Second-order bounds on the mean square charge of Be in BeCl⁺

BeCl⁺ has a bond of 1.73 Å, with z pointing from Be to Cl. Ĥ is the Coulomb Hamiltonian of 8 electrons (12 more are frozen) in 8 orbitals: 5σ² 6σ² 2π⁴ of Hartree–Fock (RHF) in cc-pVTZ, and the 4 virtual combinations closest to the ANO-RCC-MB space. Its rounded integrals define a finite-basis problem, not the continuum one. Energies are in Eh, with totals counted from E(RHF) = −473.876 Eh. The Fock levels are 5σ −1.324 (81% on Cl), 6σ −0.788 (88% on Cl), 2π −0.704 (90% on Cl), 7σ −0.292 (98% on Be), 3π −0.140 (90% on Be) and 8σ 0.140 (71% on Be). Percentages are uncertified weights of orbitals on atoms and, below, of vectors in excitations i → a of the RHF determinant (only the largest are listed).

ψ is the lowest of 492 ¹A₁ states (in C₂v), and A is the mean square charge of Be, (n − 2)², where n counts the electrons in its valence atomic orbitals. Operators are projected on these states. Atomic orbitals are the valence ANO-RCC-MB functions, projected on the active orbitals and Löwdin-orthogonalized. Enclose ⟨A⟩ in ψ with a width quadratic in the error of the trial states φ: configuration interaction truncated by excitation rank. A sharp floor under the second level may be used. Bounds are rounded outwards. Widths are taken from the printed bounds; other table entries, intermediate steps and diagnostics use unrounded values.

As exceptions, shares of the width and ratios quoted in the text come from the printed numbers. The bound s on the sine of φ's angle to ψ is rounded up.

On the ¹A₁ states, verified factorizations give A₋ = 0 ≤ A ≤ A₊ = 36. The second ¹A₁ level (88% 6σ → 7σ), rounded down, is β = 0.208. A verified Cholesky factorization of Ĥ − β plus a rank-one term proves that only ψ lies below it (this step needs the whole matrix, and is not timed below). Let E and a be the means in φ, r = (Ĥ − E)φ, σ = ‖r‖ and f = (A − a)φ. By Temple and Eckart, the sine of φ's angle to ψ is at most s = σ/√(σ² + (β − E)²).

For x ⊥ φ, subtracting [Ĥ, |x⟩⟨φ| − |φ⟩⟨x|] from A leaves ⟨A⟩ unchanged since ψ is an eigenstate (the hypervirial theorem). In φ, the mean becomes a′ = a − 2⟨r, x⟩ and the spread ρ = ‖f − Kx‖, where K is Ĥ − E projected off φ. Splitting ψ along and across φ then puts ⟨A⟩ between a′ ∓ 2sρ + s²(A∓ − a′ ∓ 2σ‖x‖), and solving Kx ≈ f removes the term linear in s.

CISDTQ has E = −0.0245 and σ = 0.01017, so s = 0.01017/√(0.01017² + 0.2325²) ≈ 0.044. It has a = 1.4198, ‖f‖ = 1.446 and ⟨r, f⟩ = 0.000622. On f, K has mean 0.93570 and root mean square 1.0586, so the best multiple is x = (0.93570/1.0586²) f = 0.835 f, with ρ = 1.446×√(1 − (0.93570/1.0586)²) ≈ 0.676. With x minimizing ρ among m vectors f, Kf, …:
m | ms | ρ | ‖x‖ | a′ | 2sρ | lower | upper
0 | – | 1.45 | 0 | 1.4198 | 0.126 | 1.29 | 1.62
1 | 0.6 | 0.676 | 1.21 | 1.4187 | 0.0591 | 1.35 | 1.55
2 | 2 | 0.466 | 1.62 | 1.4193 | 0.0407 | 1.37 | 1.53
4 | 3 | 0.260 | 2.08 | 1.4187 | 0.0227 | 1.39 | 1.51
8 | 4 | 0.0618 | 2.43 | 1.4188 | 0.00540 | 1.410 | 1.491
16 | 6 | 0.00337 | 2.47 | 1.4188 | 0.000294 | 1.415 | 1.486
32 | 9 | 3.95×10⁻⁷ | 2.47 | 1.4188 | 3.45×10⁻⁸ | 1.416 | 1.485

At m = 16 the bounds are 1.4188 − 0.000294 − 0.00191×(1.42 + 0.050) and 1.4188 + 0.000294 + 0.00191×(34.58 + 0.050). The two terms in ρ are then 0.83% of the width, against 76% at m = 0. The last x is 62% 2π → 3π, 8.4% 2π² → 3π² and 7.5% 6σ → 7σ, and its largest contributions to a′ − a are −0.00019 (6σ² 2π³ → 3π³ 8σ²), −0.00015 (6σ² 2π³ → 7σ 3π³ 8σ) and −0.00013 (5σ 6σ 2π³ → 3π³ 8σ²).

Diagonalization gives 1.4189, from which these errors are counted. Each row uses the first m within 15% of its best width, and the last column divides its width by 0.340, the distance from RHF's 1.759 to the uncertified true 1.419 (A₋ or A₊ marks a bound no better than that):
φ | dimension | σ | s | error of a | of the last a′ | width at m = 0 | m used | lower | upper | relative width
RHF | 1 | 0.167 | 0.626 | 0.34 | −0.027 | 18 | 1 | A₋ | 17 | 50
CISD | 51 | 0.0577 | 0.243 | 0.014 | −0.0014 | 3.6 | 4 | 1.1 | 3.7 | 7.6
CISDT | 159 | 0.0193 | 0.0830 | 0.0051 | −5.9×10⁻⁶ | 0.74 | 8 | 1.39 | 1.67 | 0.82
CISDTQ | 333 | 0.0102 | 0.0437 | 0.00091 | −3.3×10⁻⁵ | 0.33 | 16 | 1.415 | 1.486 | 0.21
CISDTQ5 | 441 | 0.00160 | 0.00689 | 1.8×10⁻⁵ | −1.1×10⁻⁶ | 0.043 | 16 | 1.4187 | 1.4206 | 0.0056

From CISD to CISDTQ5, s falls 35-fold, the plain width 84-fold and the corrected one 1400-fold. The RHF value, 1.75948, is first excluded by CISDT, and CISDTQ5 proves that correlation in this space lowers ⟨A⟩ by 0.3388 to 0.3408.

Changing Be–Cl from 1.73 Å, with new orbitals, CISDTQ5 gives:
Be–Cl | RHF | range | s | m | ρ | a′ | lower | upper
1.50 Å | 1.65 | [0, 36] | 0.0032 | 16 | 0.0010 | 1.35006 | 1.35003 | 1.35042
2.00 Å | 1.84 | [0, 36] | 0.011 | 16 | 0.0087 | 1.4537 | 1.4533 | 1.4580
2.30 Å | 1.83 | [0, 36] | 0.011 | 32 | 3.2×10⁻⁵ | 1.3889 | 1.3887 | 1.3925
2.80 Å | 1.6 | [0, 36] | 0.0022 | 32 | 0.00023 | 1.11282 | 1.11280 | 1.11298

So ⟨A⟩ is higher at 2.00 Å than at any other value shown.